Bounds on the magnetization curve of the mixed-spin (1, 1/2) Heisenberg antiferromagnet on a partly diamond-decorated triakis triangular lattice, J = (1/4, 1, 1/4)

Spins 1 (A sites) and 1/2 (B and C sites) sit on the infinite triakis triangular lattice with each bond of one kind replaced by a bonded pair of sites, each joined to both its ends. Its 2D cell has nine sites (A, B1 to B6, C1, C2), and B1(−1,1) is B1 shifted by (−1,1) cells. Each cell's 21 bonds form three symmetry classes:
class 1, J₁ = 1/4: A–B1, A–B1(−1,1), A–B2, A–B2(−1,1), A–B3, A–B3(0,−1), A–B4, A–B4(0,−1), A–B5, A–B5(1,0), A–B6, A–B6(1,0) (making a connected net)
class 2, J₂ = 1: B1–B2, B3–B4, B5–B6 (making dimers)
class 3, J₃ = 1/4: A–C1, A–C1(1,0), A–C1(0,1), A–C2, A–C2(−1,0), A–C2(0,−1) (original bonds, making a connected net)
H = Σ J Sᵢ·Sⱼ − h Σ Sᶻᵢ counts each bond once, with ħ = 1. Bound the ground-state energy per site e at every h ≥ 0, and the field h* at which all spins become polarized.

Decimal bounds and ranges are rounded outwards (lower ends down, upper ends up). Gaps and the trial energy's size come from the rounded bounds.

Let c₁, c₂, c₃ be the mean of ⟨S·S⟩ over each class, and m that of ⟨Sᶻ⟩, which by site letter is m = (1/9)m(A) + (2/3)m(B) + (2/9)m(C). Then e = (1/3)c₁ + (1/3)c₂ + (1/6)c₃ − hm. A piece with total spin T has Tᶻ ≤ T, so any rising line under its levels, plotted against T, is an operator inequality in Tᶻ. Averaged over the piece's symmetry copies, it holds for these means in any state. S₁, S₂, … are a piece's spins as listed, and a sum of spins shares its letter with its quantum number.

The bond B1–A has levels −1, 1/2 at T = 1/2, 3/2, so c₁ ≥ max[−1, (3/2)m(A) + (3/2)m(B) − 7/4].
The bond B1–B2 has levels −3/4, 1/4 at T = 0, 1, so c₂ ≥ max[−3/4, 2m(B) − 3/4].
The bond C1–A likewise gives c₃ ≥ max[−1, (3/2)m(A) + (3/2)m(C) − 7/4].
(a) On the triangle {B1, B2, A}, T = S₁+S₂+S₃ gives S₁·S₂ + S₁·S₃ + S₂·S₃ = (1/2)T(T+1) − 7/4. Its lowest level for each T is −7/4, −3/4, 5/4 at T = 0, 1, 2, and Tᶻ averages to m(A) + 2m(B). So
  2c₁ + c₂ ≥ max[−7/4, m(A) + 2m(B) − 7/4, 2m(A) + 4m(B) − 11/4].
(b) On the two-arm star {A, B1, C1}, K = S₂+S₃ and T = S₁+K give S₁·K = (1/2)T(T+1) − (1/2)K(K+1) − 1. Its lowest level for each T is −2, −1, 1 at T = 0, 1, 2, and Tᶻ averages to m(A) + m(B) + m(C). So
  c₁ + c₃ ≥ max[−2, m(A) + m(B) + m(C) − 2, 2m(A) + 2m(B) + 2m(C) − 3].
(c) On the braced square {A, A(1,0), B5(1,0), B6(1,0)}, K = S₁+S₂, L = S₃+S₄ and T = K+L give K·L + 3S₃·S₄ = (1/2)T(T+1) + L(L+1) − (1/2)K(K+1) − 9/4. Its lowest level for each T is −9/4, −9/4, −9/4, 11/4 at T = 0, 1, 2, 3, and Tᶻ averages to 2m(A) + 2m(B). So
  4c₁ + 3c₂ ≥ max[−9/4, 10m(A) + 10m(B) − 49/4].
(d) On the three-arm star {C1, A, A(−1,0), A(0,−1)}, K = S₂+S₃+S₄ and T = S₁+K give S₁·K = (1/2)T(T+1) − (1/2)K(K+1) − 3/8. Its lowest level for each T is −1, −3/2, −2, 3/2 at T = 1/2, 3/2, 5/2, 7/2, and Tᶻ averages to 3m(A) + m(C). So
  3c₃ ≥ max[−2, (21/2)m(A) + (7/2)m(C) − 43/4].

Minimizing e under these, with c₁ ≤ 1/2, c₂ ≤ 1/4, c₃ ≤ 1/2, |m(A)| ≤ 1, |m(B)| ≤ 1/2 and |m(C)| ≤ 1/2, gives a broken line:
h | optimal c₁, c₂, c₃ | optimal m(A), m(B), m(C) | e ≥
0 to 1/4 | 0, −3/4, −2/3 | 2/9, 0, 1/2 | −13/36 − (11/81)h
1/4 to 3/7 | −11/30, −47/180, −2/3 | 2/9, 11/45, 1/2 | −173/540 − (121/405)h
3/7 to 1/2 | −1/2, −1/12, −2/3 | 0, 1/3, 1/2 | −11/36 − (1/3)h
1/2 to 3/2 | −3/4, 1/4, −2/3 | −1/2, 1/2, 1/2 | −5/18 − (7/18)h
3/2 to 9/4 | −2/3, 1/4, −2/3 | −1/3, 1/2, 1/2 | −1/4 − (11/27)h
9/4 to 9/2 | −1/2, 1/4, −1/2 | 0, 1/2, 1/2 | −1/6 − (4/9)h
above 9/2 | 1/2, 1/4, 1/2 | 1, 1/2, 1/2 | 1/3 − (5/9)h
As e is concave in h, and its slope is at least −5/9, only the corners need proof, each by a positive combination of the inequalities. For example:
  h = 0: e = (1/12)c₂ + (1/12)(4c₁ + 3c₂) + (1/6)c₃ ≥ −1/16 − 3/16 − 1/9 = −13/36
  h = 1/2: e = (1/9)(−m(C)) + (1/9)(c₂ − 2m(B)) + (1/18)(2c₁ + c₂ − m(A) − 2m(B)) + (1/18)(4c₁ + 3c₂) + (1/6)c₃ ≥ −1/18 − 1/12 − 7/72 − 1/8 − 1/9 = −17/36
  h = 9/2: e = (11/6)(−m(B)) + (2/3)(−m(C)) + (1/4)(c₂ − 2m(B)) + (1/12)(2c₁ + c₂ − 2m(A) − 4m(B)) + (1/6)(c₁ + c₃ − 2m(A) − 2m(B) − 2m(C)) ≥ −11/12 − 1/3 − 3/16 − 11/48 − 1/2 = −13/6

Trial states give upper bounds. In the cone state the spins have azimuth 0° at A, 120° at B1, 240° at B2, 120° at B3, 240° at B4, 120° at B5, 240° at B6, 180° at C1, 180° at C2 in every cell, and one polar angle θ. So e ≤ −(5/24) sin²θ + (1/3) cos²θ − (5/9)h cos θ, which is least at cos θ = (20/39)h, up to 1.
State 1 has A down and the rest up: c₁ = −1/2, c₂ = 1/4, c₃ = −1/2 and m = 1/3, so e ≤ −1/6 − (1/3)h.
State 2 has all spins up: c₁ = 1/2, c₂ = 1/4, c₃ = 1/2 and m = 5/9, so e ≤ 1/3 − (5/9)h.

The pieces are added one at a time below. Gaps are relative to 0.208, the size of the trial energy at h = 0. The last column is what the inequalities allow once e is at most the trial energy, before that is rounded.
h | e ≥ from bonds | with (a) | with (b) | with (c) | with (d) | e ≤ | gap | m over its saturated value
0 | −0.750 | −0.584 | −0.584 | −0.417 | −0.362 | −0.208 (cone) | 74% | ≤ 0.77
1 | −0.862 | −0.750 | −0.750 | −0.695 | −0.667 | −0.500 (state 1) | 80% | 0.25 to 0.86
2 | −1.306 | −1.139 | −1.084 | −1.070 | −1.065 | −0.833 (state 1) | 112% | 0.45 to 0.96
3 | −1.750 | −1.584 | −1.500 | −1.500 | −1.500 | −1.333 (state 2) | 80% | 0.62 to 1.00
4 | −2.195 | −2.028 | −1.945 | −1.945 | −1.945 | −1.888 (state 2) | 27% | 0.74 to 1.00

Above h = 9/2 the lower bound equals the polarized state's energy, so h* ≤ 9/2. The cone is lower than that state up to h = 39/20. Small tilts εu, with u = 5, −1, −1, −1, −1, −1, −1, −2, −2 on A, B1, B2, B3, B4, B5, B6, C1, C2, do better. As Σ(uᵢ − uⱼ)² is 432, 0 and 294 by class, they change a cell's energy by ε²/2 times hΣSᵢuᵢ² − ΣJSᵢSⱼ(uᵢ − uⱼ)² = 32h − 363/4, which is negative for h < 363/128. So 2.835 ≤ h* ≤ 4.500.